7 to 140 nucleons held together by a nuclear force without exchange

N identical fermions move in the three-dimensional continuum at zero total momentum, with H = Σpᵢ²/2m + Σv(rᵢⱼ) over all pairs and v(r) = −32 exp(−(r/2)²). Units are MeV and fm, with ħ²/m = 41.47. They have four spin–isospin states. Bound the bottom E of the spectrum when these hold 2 + 2 + 2 + 1, 4 + 4 + 3 + 3, 6 + 6 + 5 + 5 or 35 + 35 + 35 + 35 particles.

Bounds are rounded outwards (lower ones down, upper ones up), with each boson energy in the summary rounded up. Gaps come from the printed numbers.

Pairs. At zero total momentum H is the sum over pairs of ap² + v with a = 82.94/N (Hall–Post), so an even pair is above that operator's lowest even level, and an odd pair above its lowest odd one (0 if there is none). Even pairs outnumber odd ones by at most Σ(column − row) over the Young diagram whose columns are the spin populations.
Stars. H is also half the sum, over each choice of a central particle, of the others moving independently around it in ap² + v with a = 41.47/(N − 1) (Lévy-Leblond). They must fill its levels by Pauli's rule. Let Fₙ be the sum of the lowest n states; labels such as 1p count the levels within a partial wave. A spin state with n particles then contributes [(N − n)Fₙ + nFₙ₋₁]/2.
Upper bounds come from determinants of oscillator orbitals, the lowest being exp(−r²/2s), filled in the order x, y, z, xx, xy, xz, yy, …. With Q quanta, their internal kinetic energy is 41.47(Q + (3/2)(N − 1))/2s, and their potential energy is a sum of Talmi integrals Iₖ, the means of v in the densities r²ᵏ exp(−r²/2s). As v is concave in r², any tangent α + λr² lies above it, and that solvable problem bounds E from the same side (envelope theory).

N = 2 + 2 + 2 + 1. At a ≈ 11.85 the even and odd levels are at least −8.785 and 0. The diagram gives 6, so on average at least 7.5 of the 21 pairs are odd, and E ≥ 13.5 × (−8.785) + 7.5 × 0 ≥ −118.6. At a ≈ 6.912 the lowest states are at or above −13.118 (1s) and −3.396 (1p ×3), so E ≥ 7.5 F₂ + 6 F₁ = 7.5 × (−16.514) + 6 × (−13.118) ≥ −202.6. The determinant has Q = 3 and ⟨H⟩ = 248.82/s + (51/4)I₀ + 6I₁ + (9/4)I₂. At s = 1.36, I₀, I₁, … ≈ −14.70, −8.747, −5.207, so ⟨H⟩ ≈ 183.0 − 251.6 and E ≤ −68.6.

N = 4 + 4 + 3 + 3. At a ≈ 5.924 the even and odd levels are at least −14.27 and −4.83. The diagram gives 1, so at least 45 of the 91 pairs are odd, and E ≥ 46 × (−14.27) + 45 × (−4.83) ≥ −874. At a = 3.19 the lowest states are at or above −18.40 (1s) and −10.50 (1p ×3), so E ≥ 10 F₄ + 15 F₃ + 3 F₂ = 10 × (−49.90) + 15 × (−39.40) + 3 × (−28.90) ≥ −1177. The determinant has Q = 10 and ⟨H⟩ = 611.6825/s + (147/4)I₀ + (77/2)I₁ + (63/4)I₂. At s = 0.734, I₀, I₁, … ≈ −20.02, −14.65, −10.71, so ⟨H⟩ ≈ 833 − 1468 and E ≤ −635. The tangent at r = 1.66 has α ≈ −27.137 and λ ≈ 4.0170, so E ≤ 91α + 29.5√(1161.16λ) ≤ −454.

N = 6 + 6 + 5 + 5. At a = 3.77 the even and odd levels are at least −17.37 and −9.02. The diagram gives −19, so at least 125 of the 231 pairs are odd, and E ≥ 106 × (−17.37) + 125 × (−9.02) ≥ −2969. At a ≈ 1.975 the lowest states are at or above −21.03 (1s), −14.41 (1p ×3), −9.20 (2s) and −8.42 (1d ×5), so E ≥ 16 F₆ + 23 F₅ + 5 F₄ = 16 × (−81.88) + 23 × (−73.46) + 5 × (−64.26) ≥ −3321. The determinant has Q = 24 and ⟨H⟩ = (460317/400)/s + (2343/32)I₀ + (781/8)I₁ + (437/16)I₂ + (157/8)I₃ + (423/32)I₄. At s = 0.557, I₀, I₁, … ≈ −22.14, −17.31, −13.54, −10.59, −8.285, so ⟨H⟩ ≈ 2066 − 3998 and E ≤ −1932. The tangent at r = 1.57 has α ≈ −27.927 and λ ≈ 4.3198, so E ≤ 231α + 55.5√(1824.68λ) ≤ −1523.

N = 35 + 35 + 35 + 35. At a ≈ 0.5924 the even and odd levels are at least −25.76 and −21.79. The diagram gives −2170, so at least 5950 of the 9730 pairs are odd, and E ≥ 3780 × (−25.76) + 5950 × (−21.79) ≥ −227024. At a ≈ 0.2983 the lowest states are at or above −27.51 (1s), −24.61 (1p ×3), −21.91 (2s), −21.79 (1d ×5), −19.25 (2p ×3), −19.06 (1f ×7), −16.80 (3s), −16.68 (2d ×5) and −16.41 (1g ×9), so E ≥ 210 F₃₅ + 70 F₃₄ = 210 × (−671.26) + 70 × (−654.85) ≥ −186805. The determinant has Q = 420 and ⟨H⟩ = (5212779/400)/s + ⟨V⟩. At s = 0.181, ⟨H⟩ ≈ 72000 − 214929 and E ≤ −142929. The tangent at r = 1.22 has α ≈ −30.2646 and λ ≈ 5.51428, so E ≤ 9730α + 628.5√(11611.6λ) ≤ −135438.

Summary. The first bound puts every pair in the even level. The gap is between the best lower bound and the upper one, relative to the size of the lower bound.
N | no Pauli rule | parity | stars | upper bound | gap
2 + 2 + 2 + 1 | −184.5 | −118.6 | −202.6 | −68.6 | 42% (parity)
4 + 4 + 3 + 3 | −1299 | −874 | −1177 | −635 | 27% (parity)
6 + 6 + 5 + 5 | −4013 | −2969 | −3321 | −1932 | 35% (parity)
35 + 35 + 35 + 35 | −250645 | −227024 | −186805 | −142929 | 23% (stars)
Subtracting the energy of a Gaussian state of as many bosons proves that antisymmetry costs at least −118.6 + 179.2 = 60.6 for N = 7, −874 + 1290 = 416 for N = 14, −2969 + 4001 = 1032 for N = 22 and −186805 + 250530 = 63725 for N = 140.